Classical Heisenberg spins on the centred rectangular lattice, with J₁, J₃, J₄, J₅ and J₆

The infinite centred rectangular lattice consists of the integer points (x, y) with x + y even, with metric R² = x² + 2y². Each site has a classical unit vector S in three dimensions, and H = Σ J Sᵢ·Sⱼ, counting each pair once, with couplings labelled by symmetry class.

class | R² | example | pairs per site
1 | 3 | (0,0) to (1,1) | 2
3 | 8 | (0,0) to (0,2) | 1
4 | 11 | (0,0) to (3,1) | 2
5 | 12 | (0,0) to (2,2) | 2
6 | 16 | (0,0) to (4,0) | 1

Bound the ground-state energy per site, E₀, for (J₁, J₃, J₄, J₅, J₆) = (5, 2, 3, 1, 1), (−8, 4, 3, 1, 1), (3, −3, 1, 2, −1) and (12, 3, −1, 2, 3).

Decimal bounds are rounded outwards (lower ones down, upper ones up). Gaps come from the printed bounds.

The Luttinger–Tisza method relaxes |S| = 1 on every site to ⟨|S|²⟩ = 1 on average. The energy is then a quadratic form in Fourier modes, so E₀ ≥ min λ(k), where λ is Λ = ½ Σ J e^(ik·r), summed over the separations r. Here k·r = ux + vy.
Λ = 2J₁ cos u cos v + J₃ cos 2v + 2J₄ cos 3u cos v + 2J₅ cos 2u cos 2v + J₆ cos 4u

Symmetric points of the zone give:
k₁ = (0°, 0°): 2J₁ + J₃ + 2J₄ + 2J₅ + J₆
k₂ = (90°, 90°): 2J₅ + J₆ − J₃
k₃ = (0°, 180°): J₃ + 2J₅ + J₆ − 2J₁ − 2J₄

For (5, 2, 3, 1, 1), in terms of each class's mean C = ⟨Sᵢ·Sⱼ⟩, the energy per site is E = 10C₁ + 2C₃ + 6C₄ + 2C₅ + C₆ ≥ −21. A squared sum of the spins a, b, c, … of a cluster is never negative, and averaging it over the cluster's symmetry images constrains these means. Brackets give the classes of its pairs. Elaborate squares can do better than simple ones, but are listed only where they match the best bound from λ.
On the triangle a (0,0), b (3,1), c (0,2) [ac in class 3; ab, bc in 4], ⟨|a + 2b + c|²⟩ = 6 + 2C₃ + 8C₄, so L₁ = 3 + C₃ + 4C₄ ≥ 0.
On the triangle a (0,0), b (1,1), c (0,2) [ab, bc in 1; ac in 3], ⟨|a + 2b + c|²⟩ = 6 + 8C₁ + 2C₃, so L₂ = 3 + 4C₁ + C₃ ≥ 0.
On the parallelogram a (1,−1), b (0,0), c (4,0), d (3,1) [ab, cd in 1; ac, bd in 4; ad in 5; bc in 6], ⟨|a + b + c + d|²⟩ = 4 + 4C₁ + 4C₄ + 2C₅ + 2C₆, so L₃ = 2 + 2C₁ + 2C₄ + C₅ + C₆ ≥ 0. So E + 11 = (1/2)L₁ + (3/2)L₂ + 2L₃ + (1 − C₆) ≥ 0.
In floating point, λ = 21, 1, −11 at the symmetric points. The least found is −11, at k₃.
Collinear spins at azimuth k·r on the site at r, with k = (0°, 180°), all at polar angle 90° (as whenever none is given), have C = (−1, 1, −1, 1, 1) and E = −11. So E₀ = −11. Relative to the size of the upper bound, the gaps were 91% (bonds) and 0 (squares). The lower bound used only ⟨|S|²⟩ = 1, so it holds for every mode. The uniform mode has eigenvalue 21, so at magnetization M, E ≥ −11 + 32M², and a field h ≥ 64, which adds −hM, saturates the spins.

For (−8, 4, 3, 1, 1), E = −16C₁ + 4C₃ + 6C₄ + 2C₅ + C₆ ≥ −29.
On (1,−1), (0,0), (3,1) [ab in 1; bc in 4; ac in 5], L₄ = ⟨|b + c − a|²⟩ = 3 − 2C₁ + 2C₄ − 2C₅ ≥ 0.
On the sites of L₂, L₅ = ⟨|a − b + c|²⟩ = 3 − 4C₁ + 2C₃ ≥ 0.
On (0,0), (1,1), (2,2) [ab, bc in 1; ac in 5], L₆ = ⟨|a − b + c|²⟩ = 3 − 4C₁ + 2C₅ ≥ 0. So E + 35/2 = L₁ + L₄ + (3/2)L₅ + 2L₆ + (1 + C₆) ≥ 0.
Here λ = −3, −1, 17 at the symmetric points. A numerical search suggests the line k = (q, 0). Along it, with t = cos q, λ = 8t⁴ + 24t³ − 4t² − 34t + 3, which is least at t = 0.6499. The least found is −12.7710, at k = (49.5°, 0°). A grid of N steps along each reciprocal period misses at most B(2π/N)²/8, where B sums bounds on Λ's second derivatives in those phases. With B = 70, the grids N = 8, 64, 8192 (refined only where needed, in interval arithmetic) have the least λ = −12.5563, −12.7559, −12.77095, and so prove E₀ ≥ −18.0, −12.841, −12.7710.
Coplanar spins with k = (49.5°, 0°) have C = (0.64945, 1, −0.85264, −0.15643, −0.95106) and E ≤ −12.7709. So −12.7710 ≤ E₀ ≤ −12.7709. The gaps were 127% (bonds), 37% (squares) and 0.00078% (Luttinger–Tisza, all from the grid and rounding).

For (3, −3, 1, 2, −1), E = 6C₁ − 3C₃ + 2C₄ + 4C₅ − C₆ ≥ −16.
On the sites of L₆, L₇ = ⟨|a + b + c|²⟩ = 3 + 4C₁ + 2C₅ ≥ 0.
On a (0,0), b (2,0), c (−1,1), d (1,1), e (0,2) [ac, ad, bd, ce, de in 1; ab, cd in a further class 2, with R² = 4; ae in 3; bc in 4; be in 5], ⟨|b + c + d + 2e − a|²⟩ = 8 + 6C₁ − 4C₃ + 2C₄ + 4C₅, so L₈ = 4 + 3C₁ − 2C₃ + C₄ + 2C₅ ≥ 0.
On a (−2,0), b (2,0), c (1,1), d (0,2) [bc, cd in 1; ac in 4; ad, bd in 5; ab in 6], L₉ = ⟨|2a − b + c + d|²⟩ = 7 + 4C₄ + 2C₅ − 4C₆ ≥ 0. So E + 17/2 = (3/8)L₇ + (3/2)L₈ + (1/8)L₉ + (1/2)(1 − C₆) ≥ 0.
Here λ = 8, 6, −8 at the symmetric points. The least found is −8, at k₃. With B = 46, the grids N = 8, 64, 8192 each have the least λ = −8, and so prove E₀ ≥ −11.6, −8.056, −8.0001.
Coplanar spins with k = (90°, 0°) have C = (0, 1, 0, −1, 1) and E = −8. So −8.0001 ≤ E₀ ≤ −8. The gaps were 100% (bonds), 6.3% (squares) and 0.0013% (Luttinger–Tisza, all from the grid and rounding).

For (12, 3, −1, 2, 3), E = 24C₁ + 3C₃ − 2C₄ + 4C₅ + 3C₆ ≥ −36.
On a (0,0), b (2,0), c (−1,1), d (1,1), e (0,2), f (2,2) [ac, ad, bd, ce, de, df in 1; ab, cd, ef in 2; ae, bf in 3; bc, cf in 4; af, be in 5], L₁₀ = ⟨|2a − b + 4c + d + 2e − f|²⟩ = 27 + 36C₁ + 10C₃ − 16C₄ − 8C₅ ≥ 0.
On a (1,−1), b (0,0), c (2,0), d (−1,1), e (3,1) [ab, ac, bd, ce in 1; bc in 2; be, cd in 4; ad, ae in 5; de in 6], ⟨|a + b + c + 2d + 2e|²⟩ = 11 + 12C₁ + 8C₄ + 8C₅ + 8C₆ + 2C₂ ≥ 0. On a (−1,−1), b (−2,0), c (0,0), d (2,0), e (1,1) [ab, ac, ce, de in 1; bc, cd in 2; ad, be in 4; ae in 5; bd in 6], ⟨|a − 2b + 2c − 2d + e|²⟩ = 14 − 8C₄ + 2C₅ + 8C₆ − 16C₂, so 7 − 4C₄ + C₅ + 4C₆ − 8C₂ ≥ 0. Adding these two with weights 4 and 1 cancels C₂ and leaves L₁₁ = 51 + 48C₁ + 28C₄ + 33C₅ + 36C₆ ≥ 0.
On a (0,0), b (2,0), c (1,1), d (0,2), e (2,2) [ac, bc, cd, ce in 1; ab, de in 2; ad, be in 3; ae, bd in 5], ⟨|a + b + 3c + d + e|²⟩ = 13 + 24C₁ + 4C₃ + 4C₅ + 4C₂ ≥ 0. On a (3,−1), b (0,0), c (2,0), d (1,1), e (3,1), f (0,2) [ac, bd, cd, ce, df in 1; bc, de in 2; ae, bf in 3; ab, be, ef in 4; ad, cf in 5; af in a further class 9, with R² = 27], ⟨|b + d + f − a − c − e|²⟩ = 6 + 6C₁ + 4C₃ − 6C₄ − 4C₅ − 4C₂ − 2C₉, so 3 + 3C₁ + 2C₃ − 3C₄ − 2C₅ − 2C₂ − C₉ ≥ 0. On a (0,−2), b (−2,0), c (0,0), d (2,0), e (−1,1), f (1,1) [be, ce, cf, df in 1; bc, cd, ef in 2; ac in 3; bf, de in 4; ab, ad in 5; bd in 6; ae, af in a further class 7, with R² = 19], ⟨|3c + e + f − a − 2b − 2d|²⟩ = 20 + 4C₁ − 6C₃ − 8C₄ + 8C₅ + 8C₆ − 22C₂ − 4C₇, so 10 + 2C₁ − 3C₃ − 4C₄ + 4C₅ + 4C₆ − 11C₂ − 2C₇ ≥ 0. On a (1,−1), b (0,0), c (2,0), d (4,0), e (1,1), f (0,2), g (4,2) [ab, ac, be, ce, ef in 1; bc, cd in 2; ae, bf, dg in 3; ad, de, eg in 4; cf, cg in 5; bd, fg in 6; af in 7; bg, df in a further class 8, with R² = 24; ag in 9], ⟨|a + b + 2c − d + 2e + f + g|²⟩ = 13 + 22C₁ + 4C₃ − 2C₄ + 8C₅ + 2C₇ + 2C₉ ≥ 0. Adding these four with weights 15, 8, 4 and 4 cancels C₂, C₇ and C₉ and leaves L₁₂ = 311 + 480C₁ + 80C₃ − 48C₄ + 92C₅ + 16C₆ ≥ 0. So E + 593/32 = (73/484)L₁₀ + (67/968)L₁₁ + (123/3872)L₁₂ + (127/121)(1 − C₃) ≥ 0.
Here λ = 32, 4, −12 at the symmetric points. A numerical search suggests the line k = (q, 180°). Along it, with t = cos q, λ = 24t⁴ + 8t³ − 16t² − 30t + 2, which is least at t = 3/4. The least found is −18.5313, at k = (41.4°, 180°).
Coplanar spins with k = (41.4°, 180°) have C = (−0.7501, 1, 0.5621, 0.1253, −0.9686) and E ≤ −18.5312. So −593/32 ≤ E₀ ≤ −18.5312. The gaps were 94% (bonds) and 0.00027% (squares, at the level of rounding).